Is there a complete gap above band 1 of a hexagonal lattice with space group P6?

An atom in the infinite continuum has H = −∇² + V with

V = −1.5 cos z + 1.5 [cos x + cos y + cos(x − y)] sin z + 0.8 [cos(3x − y) + cos(2x − 3y) + cos(x + 2y)].

The coordinates are the phases bᵢ·r of the cell's reciprocal basis, so ∇² = ∂x² + ∂x∂y + ∂y² + 1.5∂z², with energies in units of ħ²b₁²/2m. Reciprocal vectors G = (h, j, l) have integer entries, and |G|² = h² + hj + j² + 1.5l². Bound Δ = min E₂(k) − max E₁(k), over the whole Brillouin zone of the primitive cell.

Bounds are rounded outwards (lower ones down, upper ones up), and squared distances are rounded up. Percentages and bounds on Δ come from the printed numbers, unless marked “before rounding” or “by slope”.

Term by term V ≥ −(1.5×1 + 1.5×3 + 0.8×3) = −8.4, and subdividing the cell proves V ≥ v = −4.2. Treated as separate oscillators (uncertified), the wells give no gap above band 1, to the digits shown.

well at (in units of π) | per primitive cell | V | curvatures κ | quanta √(2κ) | lowest level
(0.36, 0.07, 1.65) | 6 | −4.20 | 1.88, 4.38, 7.34 | 1.94, 2.96, 3.83 | 0.17
(2/3, 4/3, 0.31) | 2 | −3.90 | 4.06, 5.14, 5.14 | 2.85, 3.21, 3.21 | 0.74
(1.00, 0.22, 0.25) | 6 | −3.27 | 1.98, 3.25, 7.05 | 1.99, 2.55, 3.75 | 0.88

Symmetry and time reversal leave 1/12 of the zone, a polyhedron with corners Γ = (0, 0, 0), K′ = (2/3, −1/3, 0), K = (1/3, 1/3, 0), A = (0, 0, 1/2), H′ = (2/3, −1/3, 1/2) and H = (1/3, 1/3, 1/2), where |k|² ≤ 17/24. Plane waves up to a cutoff give upper bounds. On the rest H(k) ≥ d(G) = (|G| − |k|max)² − 4.2. If every d exceeds −0.6, subtracting Σ V|G⟩⟨G|V/(d + 0.6) over them (Schur) gives a lower matrix, whose levels below −0.6 are lower bounds at every k. Where a coarse search puts the edges, the two matrices give:

G² up to | waves | least d | E₁ at H′ | E₂ at M = (1/2, 0, 0)
3 | 27 | (√4 − 0.842)² − 4.2 ≈ −2.9 | ≤ −0.830, no lower bound | ≤ −0.504, no lower bound
6 | 59 | (√7 − 0.842)² − 4.2 ≈ −0.9 | ≤ −0.995, no lower bound | ≤ −0.644, no lower bound
10.5 | 149 | (√12 − 0.842)² − 4.2 ≈ 2.7 | [−1.309, −1.210] | [−0.828, −0.774]
16.5 | 271 | (√17.5 − 0.842)² − 4.2 ≈ 7.0 | [−1.2530, −1.2441] | [−0.7967, −0.7925]
22.5 | 451 | (√24 − 0.842)² − 4.2 ≈ 12.3 | [−1.24938, −1.24859] | [−0.79483, −0.79446]

With 451 waves, the symmetry points and corners show that Δ ≤ −0.794 + 1.25 = 0.456:

k | levels for V = 0 | E₁ | E₂
Γ | 0, 1 (×6) | [−1.314, −1.313] | [−0.707, −0.706]
M = (1/2, 0, 0) | 1/4 (×2) | [−1.267, −1.266] | [−0.795, −0.794]
K′ | 1/3 (×3) | [−1.262, −1.260] | [−0.721, −0.719]
A | 3/8 (×2) | [−1.293, −1.291] | [−0.716, −0.714]
L = (1/2, 0, 1/2) | 5/8 (×4) | [−1.255, −1.253] | [−0.760, −0.758]
H′ | 17/24 (×6) | [−1.250, −1.248] | [−0.686, −0.684]

In between, use that H(k) − |k|² is affine in k. Cut the domain into eight cells and freeze the lowest state of each centre. Its energy is at least E₁ and convex in k, so the corners prove E₁ ≤ −1.049, as the worst cell keeps the better bound that the same test gave on a larger cell, from which it was cut:

corners (worst 6 cells) | top Ritz value there | bound kept from a larger cell
Γ, A, (1/3, −1/6, 1/4), H | −1.143, −1.208, −1.244, −1.021 | −1.049 on Γ, A, H′, H
(1/6, 1/6, 1/4), K′, (1/3, −1/6, 1/4), H | −1.243, −1.072, −1.243, −1.050 | –
(1/6, 1/6, 1/4), K′, K, H | −1.227, −1.063, −1.172, −1.059 | –
(1/3, −1/6, 1/4), A, H′, H | −1.207, −1.197, −1.135, −1.101 | –
Γ, K′, K, (1/6, 1/6, 1/4) | −1.222, −1.115, −1.147, −1.216 | –
Γ, K′, (1/3, −1/6, 1/4), (1/6, 1/6, 1/4) | −1.238, −1.116, −1.251, −1.221 | –

For E₂, cut the domain afresh, and in each cell add to the lower matrix a large multiple of the projector on the centre's lowest state. That has rank one, so the least eigenvalue μ is still at most E₂. For any point c, μ − |k − c|² is concave in k, so its least value at the corners bounds the whole cell. With rounded entries this gives E₂ ≥ −0.930:

corners (worst 6 cells) | μ there | c | squared distance to c | least difference
(1/6, 1/6, 1/4), K′, (1/3, −1/6, 1/4), H | −0.752, −0.769, −0.752, −0.733 | (0.51, −0.02, 0.24) | 0.089, 0.161, 0.079, 0.196 | −0.930
(1/6, 1/6, 1/4), K′, K, H | −0.765, −0.770, −0.741, −0.705 | (0.51, −0.03, 0.23) | 0.090, 0.149, 0.179, 0.209 | −0.920
(1/3, −1/6, 1/4), K′, H′, H | −0.766, −0.740, −0.705, −0.732 | (0.5, 0, 0.25) | 0.084, 0.178, 0.178, 0.178 | −0.918
Γ, K′, K, (1/6, 1/6, 1/4) | −0.715, −0.797, −0.787, −0.752 | (0.42, −0.01, 0.02) | 0.173, 0.087, 0.097, 0.130 | −0.888
Γ, K′, (1/3, −1/6, 1/4), (1/6, 1/6, 1/4) | −0.713, −0.802, −0.751, −0.753 | (0.42, −0.12, 0.09) | 0.153, 0.066, 0.053, 0.113 | −0.868
(1/3, −1/6, 1/4), A, H′, H | −0.754, −0.722, −0.744, −0.754 | (0.36, 0.01, 0.46) | 0.103, 0.136, 0.110, 0.100 | −0.858

Conversely, E₁ ≥ −1.24938 at H′ and E₂ ≤ −0.79446 at M = (1/2, 0, 0), so Δ ≤ 0.45492. The slack is the distance to that, as a share of its size. Now bisect the worst cell repeatedly, each half keeping its parent's bound if that is better. Here the corner values and distances aren't rounded. For comparison, the last column uses only that √(E + 4.2) has slope at most 1 in k, with at least as many cells.

cells | max E₁ ≤ | min E₂ ≥ | Δ ≥ | slack | time | Δ ≥, by slope
3 + 3 | −0.966 | −0.957 | 0.009 | 98% | 1.4 s | −3.230
8 + 8 | −1.049 | −0.929 | 0.120 | 74% | 6.6 s | −2.800
40 + 40 | −1.174 | −0.813 | 0.361 | 21% | 34 s | −1.424
200 + 200 | −1.233 | −0.796 | 0.437 | 3.9% | 180 s | −0.661
800 + 200 | −1.2471 | −0.7956 | 0.4515 | 0.75% | 280 s | −0.196

So 0.4515 ≤ Δ ≤ 0.45492, and the gap is complete. Before rounding, the cutoff's uncertainty in the two levels behind the upper bound makes up 35% of this interval. The cells that could still hold the edges are too spread out to locate them.

The same proof at other depths gives:

V scaled by | max E₁ | min E₂ | Δ
0.25 | [0.366, 0.367] | [0.165, 0.168] | [−0.202, −0.198]
0.5 | [−0.096, −0.093] | [−0.061, −0.060] | [0.032, 0.036]
0.75 | [−0.643, −0.633] | [−0.392, −0.391] | [0.241, 0.252]
1 | [−1.24938, −1.2471] | [−0.7956, −0.79446] | [0.4515, 0.45492]

The gap opens between 0.25 and 0.5 times this depth.